Casimir bounds for Fe₈ as a sulfide-bridged cube

Sites 1…5, 7, 8 are Fe³⁺ (s = 5/2); site 6 is Fe²⁺ (s = 2). H = Σ J Sᵢ·Sⱼ over 12 bonds (model values, cm⁻¹):
J = 300 on 1–2, 1–4, 1–5, 2–3, 3–4, 3–7, 4–8, 5–8, 7–8
J = 150 on 2–6, 5–6, 6–7
Bound E₀, the lowest of its 1,399,680 energies, by splitting H into solvable pieces.

Bounds are rounded outwards (lower ones down, upper ones up). Gaps, the slack and its shares come from the printed numbers.

If H is a sum of pieces, E₀ is at least the sum of their lowest eigenvalues. S(A) sums the spins on the sites A, so S(A)² = Σ s(s+1) + 2Σ Sᵢ·Sⱼ. Two such spins of sizes a and b, coupled to c (written a ⊗ b → c), have S(A)·S(B) = [c(c+1) − a(a+1) − b(b+1)]/2. Images are under the 6 symmetries generated by (2 5)(3 8) and (1 3)(5 7).

Minimizing each bond, E₀ ≥ −9×300×(5/2)×(5/2 + 1) − 3×150×2×(5/2 + 1) = −26775. That would need S₁·S(2,4,5) = −3×8.75 = −26.25, below its minimum −21.25.

A star is a site with some of its neighbours. A linear program shares the couplings among stars:
  300 S₁·S(2,4,5) ≥ −300×(5/2)×(15/2 + 1) = −6375; likewise S₃·S(2,4,7) and S₈·S(4,5,7)
  150 S₆·S(2,5,7) ≥ −150×2×(15/2 + 1) = −2550
So E₀ ≥ −3×6375 − 2550 = −21675. Bicliques such as S(1,3)·S(2,4) gain nothing.

Any state's mean energy bounds E₀ from above. A collinear state with 2, 4, 5, 7 down satisfies every bond and gives −9×1875 − 3×750 = −19125. In a coupled state Sᵢ acts as gᵢS(A) (projection theorem), with g = 1 at first. Joining A to B adds the energy K times the product S(A)·S(B), where K = Σ J gᵢgⱼ over the bonds between them:
  Align S(1,6,8) to 7: g = 2/7 for s = 2 and 5/14 for s = 5/2.
  Align S(2,4,7) to 15/2: g = 1/3.
  S(2,4,7) with S₃, 15/2 ⊗ 5/2 → 5: product (30 − 63.75 − 8.75)/2 = −21.25, K = 3×300×(1/3) = 300, energy −6375; g scales by (63.75 − 21.25)/30 = 17/12 and −5/12.
  S(2,3,4,7) with S₅, 5 ⊗ 5/2 → 15/2: product (63.75 − 30 − 8.75)/2 = 12.5, K = 0, energy 0; g scales by (30 + 12.5)/63.75 = 2/3 and 1/3.
  S(1,6,8) with S(2,3,4,5,7), 7 ⊗ 15/2 → 1/2: product (0.75 − 56 − 63.75)/2 = −59.5, K = 4×300×(17/54)×(5/14) + 2×300×(1/3)×(5/14) + 2×150×(2/7)×(17/54) + 150×(2/7)×(1/3) = 5200/21, energy −44200/3.
So E₀ ≤ −6375 − 44200/3 = −63325/3, with S = 1/2.

method | certified E₀ | relative gap to −21397
12 bonds | ≥ −26775 | 25%
+ 32 stars | ≥ −21675 | 1.3%
+ 6 bicliques | ≥ −21675 | 1.3%
+ mixtures of S(A)², S(B)², S(A)·S(B) (0.1 s) | ≥ −21675 | 1.3%
SDP, ⟨O†O⟩ ≥ 0 for O linear in the spins (9 moments, <0.1 s) | ≥ −26886 | 26%
SDP, O quadratic (100 moments, <0.1 s) | ≥ −21414 | 0.079%
collinear | ≤ −19125 | 11%
coupled | ≤ −21108 | 1.4%
matrix-product state (80 multiplets kept, S = 1/2, 0.7 s) | ≤ −21397 | 0

Uncertified ⟨Sᵢ·Sⱼ⟩, averaged over images, in the matrix-product state (coupled state in brackets): −7.03 (−6.95) on 1–2, −6.93 (−6.82) on 1–4, −5.56 (−5.46) on 2–6. The last split's slack, −21397 + 21675 = 278, divides among its pieces by how far their means in that state (from unrounded correlations) exceed their minima:
piece | mean | minimum | share with images
300 S₁·S(2,4,5) | −6298 | −6375 | 83%
150 S₆·S(2,5,7) | −2503 | −2550 | 17%